From DQ towards DQG, one inequality at a time: doublet MgAl, (5e, 8o)

The bond length is set to 2.90 Å. H is the Coulomb Hamiltonian of 5 electrons in the 8 natural orbitals of a ²B₁ CASSCF/cc-pVDZ solution, with 10 inner orbitals (6 a₁, 2 b₁, 2 b₂) kept full. This finite model is defined by its integrals in double precision, and its lower bounds say nothing about the continuum.

Orbitals (C2v labels; main atomic weights):
1 (a₁): σ; Al 3s 77%, Mg 3s 19%
2 (a₁): nonbonding σ; Mg 3s 61%, Al 3s 20%
3 (b₁): Al 3pπ
4 (a₁): σ; Al 3p 58%, Mg 3p 26%
5 (b₂): π; Al 3p 76%, Mg 3p 18%
6 (b₁): Mg 3pπ
7 (b₂): π*; Mg 3p 75%, Al 3p 19%
8 (a₁): σ*; Mg 3p 44%, Al 3p 16%, non-valence 34%

The determinant Φ with occupations |22100000⟩ and unpaired spins up lies at −441.4732 hartree. E is H's lowest doublet eigenvalue, in millihartree (mEh) from there, and −E will be called the correlation energy. Starting from the DQ lower bound, how much does each short violated inequality of type G buy?

Energy bounds are rounded outwards (lower ones down, upper ones up). The gaps and percentages that follow come from the printed numbers.

⟨H⟩ is linear in the one- and two-electron density matrices (the moments), so its minimum under conditions that every state obeys is a lower bound, here certified in interval arithmetic. The minimizing moments are called the optimum. With annihilators a, occupations n = a†a and their total N, ⟨B†B⟩ ≥ 0 for any linear combination B of monomials aa (D), a†a† (Q) or a†a (G). With S_z = S = 1/2, the sum rules are ⟨X(N↑ − 3)⟩ = ⟨X(N↓ − 2)⟩ = ⟨XS₊⟩ = 0 for X = 1 or a†a.

Full CI (252 ²B₁ functions) gives a state Ψ with the leading weights |22100000⟩ 0.868, |20120000⟩ 0.040, |11101010⟩ 0.014, |21010100⟩ 0.0097, |11110001⟩ 0.0090, |02102000⟩ 0.0086 and occupations 1.927, 1.824, 0.991, 0.116, 0.050, 0.035, 0.035, 0.022. Ψ proves E ≤ −62.17 and is numerically exact, so a lower bound's gap to that is its own slack. DQ gives E ≥ −273.3, a gap of 340% of the correlation energy, and DQG gives E ≥ −74.37 (20%, in 0.4 s). Each step below finds a few monomials that expose a violation in the last optimum, imposes the condition on all their combinations (a small block of its matrix), and minimizes again. Progress is given as a share of the way from DQ to DQG. Moments are uncertified, and those of the DQ optimum include the occupations 1.525, 1.327, 0.521, 0.371, 0.481, 0.293, 0.343, 0.139.

Step 1. The optimum violates G on orbitals 1 [σ] and 2 [nonbonding σ]. For B = a†₁↑a₂↑, B†B = (1−n₁↑)n₂↑ = n₂↑ − n₁↑n₂↑ has the mean 0.028 in Ψ, but −0.397 in that optimum. Then E ≥ −268.6, up by 4.7, and 2.4% of the way.

Step 2. The optimum violates G on orbitals 5 [π] and 7 [π*]. Take B₁ = a†₇↑a₅↓ and B₂ = a†₅↑a₇↓.
rounded mean of | Ψ | after step 1
B₁†B₁ = n₅↓(1−n₇↑) = n₅↓ − n₅↓n₇↑ | 0.016 | 0.032
B₂†B₂ = (1−n₅↑)n₇↓ = n₇↓ − n₅↑n₇↓ | 0.008 | −0.008
B₁†B₂ = a†₅↓a₇↑a†₅↑a₇↓ = −a†₅↑a†₅↓a₇↓a₇↑ | −0.009 | 0.231
The last column's −0.008 for B₂ is already impossible, and the cross term makes it worse. For B = B₁ − B₂, ⟨B†B⟩ = 0.032 − 0.008 − 2×0.231 = −0.438, against 0.042 in Ψ. Then E ≥ −266.3, up by 2.3, and 3.5% of the way.

Step 3. The optimum violates G on orbitals 1 [σ], 2 [nonbonding σ], 5 [π] and 7 [π*]. Take B₁ = a†₅↑a₇↑ and B₂ = a†₂↑a₁↑.
rounded mean of | Ψ | after step 2
B₁†B₁ = (1−n₅↑)n₇↑ = n₇↑ − n₅↑n₇↑ | 0.017 | 0.082
B₂†B₂ = n₁↑(1−n₂↑) = n₁↑ − n₁↑n₂↑ | 0.084 | 0.060
B₁†B₂ = a†₇↑a₅↑a†₂↑a₁↑ = a†₂↑a†₇↑a₅↑a₁↑ | 0.006 | 0.247
In the last column the cross term's size exceeds the Cauchy–Schwarz limit √(0.082×0.060) = 0.070. For B = B₁ − B₂, ⟨B†B⟩ = 0.082 + 0.060 − 2×0.247 = −0.352, against 0.089 in Ψ. Then E ≥ −263.4, up by 2.9, and 5.0% of the way.

Step 4. The optimum violates G on orbitals 1 [σ], 2 [nonbonding σ], 3 [Al 3pπ] and 6 [Mg 3pπ]. Take B₁ = a†₃↑a₆↑ and B₂ = a†₂↑a₁↑.
rounded mean of | Ψ | after step 3
B₁†B₁ = (1−n₃↑)n₆↑ = n₆↑ − n₃↑n₆↑ | 0.013 | 0.112
B₂†B₂ = n₁↑(1−n₂↑) = n₁↑ − n₁↑n₂↑ | 0.084 | 0.072
B₁†B₂ = a†₆↑a₃↑a†₂↑a₁↑ = a†₂↑a†₆↑a₃↑a₁↑ | 0.003 | 0.242
In the last column the cross term's size exceeds the Cauchy–Schwarz limit √(0.112×0.072) = 0.090. For B = B₁ − B₂, ⟨B†B⟩ = 0.112 + 0.072 − 2×0.242 = −0.300, against 0.091 in Ψ. Then E ≥ −261.2, up by 2.2, and 6.1% of the way.

Step 5. The optimum violates G on orbitals 1 [σ], 2 [nonbonding σ] and 3 [Al 3pπ]. Take B₁ = a†₂↑a₃↑ and B₂ = a†₁↑a₃↑.
rounded mean of | Ψ | after step 4
B₁†B₁ = (1−n₂↑)n₃↑ = n₃↑ − n₂↑n₃↑ | 0.081 | 0.087
B₂†B₂ = (1−n₁↑)n₃↑ = n₃↑ − n₁↑n₃↑ | 0.031 | 0.004
B₁†B₂ = −n₃↑a†₁↑a₂↑ | −0.001 | 0.155
In the last column the cross term's size exceeds the Cauchy–Schwarz limit √(0.087×0.004) = 0.019. For B = B₁ − B₂, ⟨B†B⟩ = 0.087 + 0.004 − 2×0.155 = −0.219, against 0.114 in Ψ. Then E ≥ −260.3, up by 0.9, and 6.5% of the way.

Step 6. The optimum violates G on orbitals 1 [σ], 2 [nonbonding σ], 5 [π] and 7 [π*]. Take B₁ = a†₅↑a₇↓ and B₂ = a†₁↑a₂↓.
rounded mean of | Ψ | after step 5
B₁†B₁ = (1−n₅↑)n₇↓ = n₇↓ − n₅↑n₇↓ | 0.008 | 0.050
B₂†B₂ = (1−n₁↑)n₂↓ = n₂↓ − n₁↑n₂↓ | 0.018 | −0.019
B₁†B₂ = a†₇↓a₅↑a†₁↑a₂↓ = a†₁↑a†₇↓a₅↑a₂↓ | 0.002 | −0.119
The last column's −0.019 for B₂ is already impossible, and the cross term makes it worse. For B = B₁ + B₂, ⟨B†B⟩ = 0.050 − 0.019 − 2×0.119 = −0.207, against 0.030 in Ψ. Then E ≥ −259.1, up by 1.2, and 7.1% of the way.

Step 7. The optimum violates G on orbital 1 [σ]. For B = a†₁↑a₁↓, B†B = (1−n₁↑)n₁↓ = n₁↓ − n₁↑n₁↓ has the mean 0.013 in Ψ, but −0.106 in that optimum. Then E ≥ −257.5, up by 1.6, and 7.9% of the way.

Step 8. The optimum violates G on orbitals 1 [σ], 2 [nonbonding σ], 3 [Al 3pπ] and 6 [Mg 3pπ]. Take B₁ = a†₁↑a₂↓ and B₂ = a†₃↑a₆↓.
rounded mean of | Ψ | after step 7
B₁†B₁ = (1−n₁↑)n₂↓ = n₂↓ − n₁↑n₂↓ | 0.018 | 0.040
B₂†B₂ = (1−n₃↑)n₆↓ = n₆↓ − n₃↑n₆↓ | 0.001 | −0.006
B₁†B₂ = a†₂↓a₁↑a†₃↑a₆↓ = a†₂↓a†₃↑a₆↓a₁↑ | 0.000 | −0.193
The last column's −0.006 for B₂ is already impossible, and the cross term makes it worse. For B = B₁ + B₂, ⟨B†B⟩ = 0.040 − 0.006 − 2×0.193 = −0.352, against 0.019 in Ψ. Then E ≥ −254.2, up by 3.3, and 9.6% of the way.

Step 9. The optimum violates G on orbitals 1 [σ], 2 [nonbonding σ], 5 [π] and 7 [π*]. Take B₁ = a†₅↓a₇↓ and B₂ = a†₁↑a₂↑.
rounded mean of | Ψ | after step 8
B₁†B₁ = (1−n₅↓)n₇↓ = n₇↓ − n₅↓n₇↓ | 0.017 | 0.019
B₂†B₂ = (1−n₁↑)n₂↑ = n₂↑ − n₁↑n₂↑ | 0.028 | 0.009
B₁†B₂ = a†₇↓a₅↓a†₁↑a₂↑ = a†₁↑a†₇↓a₅↓a₂↑ | 0.008 | 0.123
In the last column the cross term's size exceeds the Cauchy–Schwarz limit √(0.019×0.009) = 0.013. For B = B₁ − B₂, ⟨B†B⟩ = 0.019 + 0.009 − 2×0.123 = −0.218, against 0.029 in Ψ. Then E ≥ −253.6, up by 0.6, and 9.9% of the way.

Step 10. The optimum violates G on orbitals 1 [σ], 2 [nonbonding σ], 3 [Al 3pπ] and 6 [Mg 3pπ]. Take B₁ = a†₆↑a₂↑, B₂ = a†₁↑a₃↑ and B₃ = a†₁↓a₃↓.
rounded mean of | Ψ | after step 9
B₁†B₁ = n₂↑(1−n₆↑) = n₂↑ − n₂↑n₆↑ | 0.903 | 0.663
B₂†B₂ = (1−n₁↑)n₃↑ = n₃↑ − n₁↑n₃↑ | 0.031 | 0.063
B₃†B₃ = (1−n₁↓)n₃↓ = n₃↓ − n₁↓n₃↓ | 0.007 | 0.054
B₁†B₂ = a†₂↑a₆↑a†₁↑a₃↑ = a†₁↑a†₂↑a₆↑a₃↑ | 0.000 | 0.210
B₁†B₃ = a†₂↑a₆↑a†₁↓a₃↓ = a†₁↓a†₂↑a₆↑a₃↓ | 0.053 | 0.262
B₂†B₃ = a†₃↑a₁↑a†₁↓a₃↓ = −a†₁↓a†₃↑a₃↓a₁↑ | 0.000 | −0.074
For B = B₁ − B₂ − B₃, the last column gives ⟨B†B⟩ = 0.663 + 0.063 + 0.054 − 2×0.210 − 2×0.262 − 2×0.074 = −0.312, against 0.835 in Ψ. Then E ≥ −250.6, up by 3.0, and 11% of the way.

Some later steps, taken in the same way:
step | type | the block's lowest eigenvalue | E ≥ | of the way | gap over −E
15 | G | −0.098 | −244.7 | 14% | 294%
20 | G | −0.059 | −242.3 | 16% | 290%
30 | G | −0.062 | −235.4 | 19% | 279%
40 | G | −0.029 | −231.8 | 21% | 273%

At step 10, withdrawing the block of step 1, 2, 3, 4, 5, 6, 7, 8, 9 or 10 would cost under 0.1, 0.9, 5.4, 0.4, 0.5, 1.6, 3.2, 3.3, 0.4 or 3.0 mEh. After step 40, the whole matrix still has an eigenvalue of −0.64 in G.